Free energy of a mixed-spin Heisenberg cluster on an open chain of 8

Quantum spins a, c, e, g of size 1/2 and b, d, f, h of size 3/2 have H = ΣJ S·S′ = a·b + c·d + e·f + g·h − (b·c + d·e + f·g). With ħ and Boltzmann's constant 1, bound F = −T ln Z at T = 1.

Bounds are rounded outwards (lower ones down, upper ones up), and the gaps between them come from the printed numbers.

There are 2⁴ × 4⁴ = 4096 states. With X = S(S + 1) = 3/4 and 15/4, the means mₙ of Hⁿ over them are m₁ = 0, m₂ = ΣJ²XX′/3 = (4×(3/4)×(15/4) + 3×(3/4)×(15/4))/3 = 105/16 and, with no triangles, m₃ = −ΣJ³XX′/6 = −(4×(3/4)×(15/4) − 3×(3/4)×(15/4))/6 = −15/32. Exact integer traces give the next ones as 28185/256, −7005/256, 10732065/4096, −11406465/8192.

Adding angular momenta, a·b ≥ −5/4, −b·c ≥ −3/4, c·d ≥ −5/4, −d·e ≥ −3/4, e·f ≥ −5/4, −f·g ≥ −3/4 and g·h ≥ −5/4, so H ≥ −29/4. Likewise a·b ≤ 3/4, −b·c ≤ 5/4, c·d ≤ 3/4, −d·e ≤ 5/4, e·f ≤ 3/4, −f·g ≤ 5/4 and g·h ≤ 3/4, so H ≤ 27/4.

Z/4096 is the mean over the spectrum of φ(x) = exp(−x), whose derivatives alternate in sign. A Gauss, Radau or Lobatto rule replaces the spectrum by a few weighted nodes with the same first K moments. It fixes none, one or both of those two ends as nodes, and the others are the roots of an orthogonal polynomial. By Hermite's remainder it overestimates Z if it has a node at −29/4, and otherwise underestimates it.
K = 2: Radau gives (105/946) φ(−29/4) + (841/946) φ(105/116) ≈ 156.29 + 0.36, so F ≥ −13.372.
   Radau gives (243/278) φ(−35/36) + (35/278) φ(27/4) ≈ 2.311 + 0.0001, so F ≤ −9.155.
K = 3: Lobatto gives 0.06080 φ(−29/4) + 0.8654 φ(−15/226) + 0.07381 φ(27/4) ≈ 85.61 + 0.92 + 9×10⁻⁵, so F ≥ −12.779.
   Gauss, from the roots of 112x² + 8x − 735, gives 0.49303 φ((−1 − √5146)/28) + 0.5070 φ((−1 + √5146)/28) ≈ 6.623 + 0.041, so F ≤ −10.214.
K = 4: Radau, from the roots of 13584x² − 21136x − 69135, gives 0.02507 φ(−29/4) + 0.6083 φ(−1.608) + 0.3666 φ(3.164) ≈ 35.30 + 3.04 + 0.02, so F ≥ −11.965.
   Radau, from the roots of 11792x² + 21424x − 57375, gives 0.34501 φ(−3.294) + 0.62295 φ(1.477) + 0.032041 φ(27/4) ≈ 9.298 + 0.142 + 4×10⁻⁵, so F ≤ −10.562.
K = 5: Lobatto, from the roots of 1085648x² + 188232x − 5400735, gives 0.01549 φ(−29/4) + 0.4695 φ(−2.319) + 0.4942 φ(2.145) + 0.02084 φ(27/4) ≈ 21.81 + 4.77 + 0.06 + 2×10⁻⁵, so F ≥ −11.601.
   Gauss, from the roots of x³ + 0.2451x² − 16.76x − 1.140, gives 0.1865 φ(−4.185) + 0.6084 φ(−0.06797) + 0.2051 φ(4.008) ≈ 12.25 + 0.65 + 0.004, so F ≤ −10.875.
K = 6: Radau, from the roots of x³ − 1.8608x² − 13.483x + 9.5781, gives 0.0083490 φ(−29/4) + 0.2933 φ(−3.231) + 0.55437 φ(0.6707) + 0.14395 φ(4.421) ≈ 11.76 + 7.42 + 0.28 + 0.002, so F ≥ −11.287.
   Radau, from the roots of x³ + 2.46111x² − 12.7332x − 11.9220, gives 0.12556 φ(−4.6486) + 0.5445 φ(−0.8456) + 0.31824 φ(3.033) + 0.011685 φ(27/4) ≈ 13.11 + 1.27 + 0.02 + 1×10⁻⁵, so F ≤ −10.984.

Twenty traces took 12 s. Gaps are relative to −T ln 4096 − F, which is 2.78 at the last row's midpoint, and some odd K are skipped.
K | F ≥ | F ≤ | gap
6 | −11.287 | −10.984 | 11%
7 | −11.182 | −11.059 | 4.4%
8 | −11.121 | −11.080 | 1.5%
9 | −11.106 | −11.092 | 0.50%
10 | −11.0980 | −11.0945 | 0.13%
12 | −11.09597 | −11.09575 | 0.0079%
14 | −11.0958411 | −11.0958312 | 0.00036%
15 | −11.0958368 | −11.0958346 | 7.9×10⁻⁵%
For the lower bound at K = 6, the floor −6.79 from a certified diagonalization gives −11.232.

Lieb's coherent-state bounds put Z/4096 between those of classical spins of lengths S and S + 1. On this tree they are products of sinh(u)/u over bonds, where u is |J|/T times the two lengths. The shorter spins have u = 3/4 (×7) and the longer ones 15/4 (×7), so −20.46 ≤ F ≤ −8.96.

The susceptibility has χT = tr M²e^(−H/T)/Z, with M = ΣSᶻ. The same rules bound that trace, on the spectrum weighted by M², and it is divided by the opposite bound on Z. The mean of M² over all states is ΣX/3 = 6, that of M²H is (2/9)ΣJXX′ = 5/8, and higher powers of H give 505/16, 935/128, 27935/64, 219865/2048. With K = 12:
T | F ≥ | F ≤ | χT ≥ | χT ≤
4 | −34.085 | −34.084 | 5.618 | 5.619
2 | −18.205 | −18.204 | 4.929 | 4.930
1 | −11.096 | −11.095 | 3.530 | 3.533
1/2 | −8.34 | −8.30 | 1.99 | 2.27
1/4 | −7.54 | −7.20 | 0.30 | 7.11